3-state Potts model on the hexagonal diamond lattice, with J₁, J₁′, J₂ and J₂′

The infinite hexagonal diamond lattice has sites (1,0,−1), (0,0,0), (0,0,3), (1,0,4), repeated with periods (1,1,0), (−1,2,0) and (0,0,8), with metric R² = 8x² + 8xy + 8y² + z². Each site has one of 3 colours s, and H = Σ J δ(sᵢ, sⱼ), counting each pair once, with couplings labelled by symmetry class.

class | R² | example | pairs per site
1 | 9 | (1,0,−1) to (0,0,0), Δz = ±1 | 3/2
1′ | 9 | (0,0,0) to (0,0,3), Δz = ±3 | 1/2
2 | 24 | (0,0,0) to (1,1,0), Δz = 0 | 3
2′ | 24 | (0,0,0) to (1,0,4), Δz = ±4 | 3

Bound the ground-state energy per site, E₀, for (J₁, J₁′, J₂, J₂′) = (12, −11, 5, −4), (8, 9, 5, 6) and (−5, 3, 2, 1).

With spatial averages P = ⟨δ(sᵢ, sⱼ)⟩, the energy per site is E = (3/2)J₁P₁ + (1/2)J₁′P₁′ + 3J₂P₂ + 3J₂′P₂′. An inequality that holds in every state of a small cluster can be averaged over all the cluster's symmetry images. That makes it a linear constraint on these moments in any configuration, periodic or not. Below, a, b, c, … are the values on a cluster's sites, in order, and brackets give the classes of their pairs. Each step adds a constraint that the last optimum violates, and minimizes E again. The steps were picked from a wider search, with the final certificate known.

For (12, −11, 5, −4), E = 18P₁ − (11/2)P₁′ + 15P₂ − 12P₂′. Term by term, E ≥ −35/2 at the moments (P₁, P₁′, P₂, P₂′) = (0, 1, 0, 1).
On the equilateral triangle a (1,0,−4), b (0,0,0), c (1,1,0) [bc in class 2; ab, ac in 2′], weights −1, 1, 1 give ⟨Σ N²⟩ = 3 + 2P₂ − 4P₂′ ≥ 1, or L₁ = 1 + P₂ − 2P₂′ ≥ 0. Here N is the total weight of the sites of one colour, and 3 integers with a given sum have the least Σ N² when as equal as possible. It was −1 at the last optimum; now linear programming gives E ≥ −23/2 at (0, 1, 0, 1/2).
On the triangle a (1,0,−1), b (0,0,0), c (0,0,3) [ab in 1; bc in 1′; ac in 2′], weights 1, 1, −1 give ⟨Σ N²⟩ = 3 + 2P₁ − 2P₁′ − 2P₂′ ≥ 1, or L₂ = 1 + P₁ − P₁′ − P₂′ ≥ 0. It was −1/2; now E ≥ −35/4 at (0, 1/2, 0, 1/2).
On the tetrahedron a (1,0,−1), b (2,−1,0), c (0,0,0), d (1,1,0) [ab, ac, ad in 1; bc, bd, cd in 2], unit weights give ⟨Σ N²⟩ = 4 + 6P₁ + 6P₂ ≥ 4+1+1, or L₃ = −1 + 3P₁ + 3P₂ ≥ 0. It was −1; now E ≥ −29/6 at (0, 1/3, 1/3, 2/3).
On the tetrahedron a (0,−1,−1), b (1,0,−1), c (0,0,0), d (0,0,3) [ac, bc in 1; cd in 1′; ab in 2; ad, bd in 2′], weights 1, 1, 1, −1 give ⟨Σ N²⟩ = 4 + 4P₁ − 2P₁′ + 2P₂ − 4P₂′ ≥ 1+1, or L₄ = 1 + 2P₁ − P₁′ + P₂ − 2P₂′ ≥ 0. It was −1/3; now E ≥ −11/3 at (1/3, 2/3, 0, 1/2).
On the regular tetrahedron a (2,−1,0), b (0,0,0), c (1,1,0), d (1,0,4) [ab, ac, bc in 2; ad, bd, cd in 2′], weights 1, 1, 1, −1 give ⟨Σ N²⟩ = 4 + 6P₂ − 6P₂′ ≥ 1+1, or L₅ = 1 + 3P₂ − 3P₂′ ≥ 0. It was −1/2; now E ≥ −7/2 at (1/3, 1, 0, 1/3).
The certificate is E + 7/2 = (7/3)L₃ + (11/2)L₄ + (1/3)L₅ + (3/2)P₂, in which no term is negative. From above, a search of periodic cells suggests colour 1 where 8x + 3z ≡ 0, 5, 9, 20 mod 24; colour 2 for 8, 12, 17, 21; otherwise colour 3 (12-site cell). Per cell 6 of 18, 6 of 6, 0 of 36 and 12 of 36 pairs are alike, which matches the optimum, so E₀ = −7/2.
Relative to the ordering energy (a uniformly random configuration’s energy minus this one’s), 31/6 + 7/2 = 26/3, the gap went 162%, 92%, 61%, 15%, 1.9%, 0, and dropping one constraint reopens it to 27% (L₃), 15% (L₄) or 1.9% (L₅). For general couplings the multipliers are (3J₁ + 2J₁′)/6 on L₃, −J₁′/2 on L₄, (J₁′ − 3J₂′)/3 on L₅ and (6J₂ + 6J₂′ − 3J₁ − 3J₁′)/2 on P₂. Varying J₁′ alone, the proof holds for −12 ≤ J₁′ ≤ −10. Above −10 the structure is beaten by colour 1 where x + y + 3z ≡ 0, 1 mod 6; colour 2 for 4, 5; otherwise colour 3 (24-site cell), with moments (0, 0, 1/3, 2/3).

For (8, 9, 5, 6), E = 12P₁ + (9/2)P₁′ + 15P₂ + 18P₂′. With L₁ to L₅, E ≥ 4 at (1/3, 0, 0, 0).
On the sites of L₅, unit weights give ⟨Σ N²⟩ = 4 + 6P₂ + 6P₂′ ≥ 4+1+1, or L₆ = −1 + 3P₂ + 3P₂′ ≥ 0. It was −1; now E ≥ 5 at (0, 0, 1/3, 0).
On the sites of L₄, unit weights give ⟨Σ N²⟩ = 4 + 4P₁ + 2P₁′ + 2P₂ + 4P₂′ ≥ 4+1+1, or L₇ = −1 + 2P₁ + P₁′ + P₂ + 2P₂′ ≥ 0. It was −2/3; now E ≥ 8 at (0, 2/3, 1/3, 0).
On the centred tetrahedron a (1,0,−4), b (1,0,−1), c (2,−1,0), d (0,0,0), e (1,1,0) [bc, bd, be in 1; ab in 1′; cd, ce, de in 2; ac, ad, ae in 2′], unit weights give ⟨Σ N²⟩ = 5 + 6P₁ + 2P₁′ + 6P₂ + 6P₂′ ≥ 4+4+1, or L₈ = −2 + 3P₁ + P₁′ + 3P₂ + 3P₂′ ≥ 0. It was −1/3; now E ≥ 9 at (1/3, 0, 1/3, 0).
On a (1,0,−4), b (1,0,−1), c (2,−1,0), d (0,0,0), e (1,1,0), f (0,0,3), g (1,0,4), with [ab] for δ(a, b), add these lines, whose means follow the arrows:
  2([bd] + [fg]) → 4P₁
  2([ab] + [df]) → 4P₁′
  [cd] + [ce] + [de] → 3P₂
  2([ac] + [ad] + [ae] + [bf] + [cg] + [dg] + [eg]) → 14P₂′
Over 3⁷ states the least sum is 3, so L₉ = −3 + 4P₁ + 4P₁′ + 3P₂ + 14P₂′ ≥ 0. It was −2/3; now E ≥ 73/8 at (1/4, 1/4, 1/3, 0).
The certificate is E − 73/8 = (17/16)L₆ + (15/4)L₈ + (3/16)L₉ + (15/16)P₂′. Take colour 1 at (4,0,−1), (7,0,−1), (2,1,−1), (3,2,−1), (1,6,−1), (0,0,0), (−2,1,0), (1,1,0), (7,1,0), (3,3,0), (1,−2,3), (2,−1,3), (0,0,3), (−1,2,3), (1,4,3), (3,−1,4), (4,0,4), (5,1,4), (−2,3,4), (1,3,4); colour 2 at (1,0,−1), (5,1,−1), (0,2,−1), (−2,3,−1), (1,3,−1), (1,−2,0), (2,−1,0), (1,4,0), (0,6,0), (1,7,0), (3,0,3), (−2,1,3), (7,1,3), (3,3,3), (0,6,3), (7,0,4), (−1,1,4), (2,1,4), (0,2,4), (3,2,4); otherwise colour 3, with periods (0,0,8), (4,4,0), (−4,8,0) (64-site cell). Per cell 20 of 96, 12 of 32, 64 of 192 and 0 of 192 pairs are alike, and the moments are (5/24, 3/8, 1/3, 0), so 73/8 ≤ E₀ ≤ 147/16. The gap, (3/16)·(1/3) = 1/16, comes from L₉ = 1/3. The search did not close it.
Relative to the ordering energy, 33/2 − 147/16 = 117/16, the gap went 71%, 57%, 16%, 2.6%, 0.85%, and dropping one constraint widens it to 15% (L₆), 16% (L₈) or 2.6% (L₉). The simpler choice of colour 1 where x − y ≡ 0, 4 mod 9; colour 2 for 1, 6; otherwise colour 3 (12-site cell) has moments (0, 1, 1/3, 0), so the certificate's nonzero term is L₉ = 2, and it lies (3/16)·2 = 3/8 above the lower bound.

For (−5, 3, 2, 1), E = −(15/2)P₁ + (3/2)P₁′ + 6P₂ + 3P₂′. With L₁ to L₉, E ≥ −13/2 at (1, 0, 0, 1/3).
On (1,0,−1), (0,0,0), (1,1,0) [ab, ac in 1; bc in 2], weights −1, 1, 1 give ⟨Σ N²⟩ = 3 − 4P₁ + 2P₂ ≥ 1, or L₁₀ = 1 − 2P₁ + P₂ ≥ 0. It was −1; now E ≥ −3 at (2/3, 0, 1/3, 0).
The certificate is E + 3 = (3/4)L₆ + (15/4)L₁₀ + (3/2)P₁′ + (3/4)P₂′. Take colour 1 where 4x + 4y + 3z ≡ 0, 1, 4, 21 mod 24; colour 2 for 5, 8, 9, 12; otherwise colour 3 (24-site cell). Per cell 24 of 36, 0 of 12, 24 of 72 and 0 of 72 pairs are alike, which matches the optimum, so E₀ = −3.
Relative to the ordering energy, 1 + 3 = 4, the gap went 88%, 0, and dropping one constraint reopens it to 11% (L₆) or 88% (L₁₀). As P₂ = 1/3 + (1/3)L₆ − P₂′, any configuration within ε of E₀ has 1/3 − (4/3)ε ≤ P₂ ≤ 1/3 + (4/9)ε.

The searches whose results were kept took 0.7 s.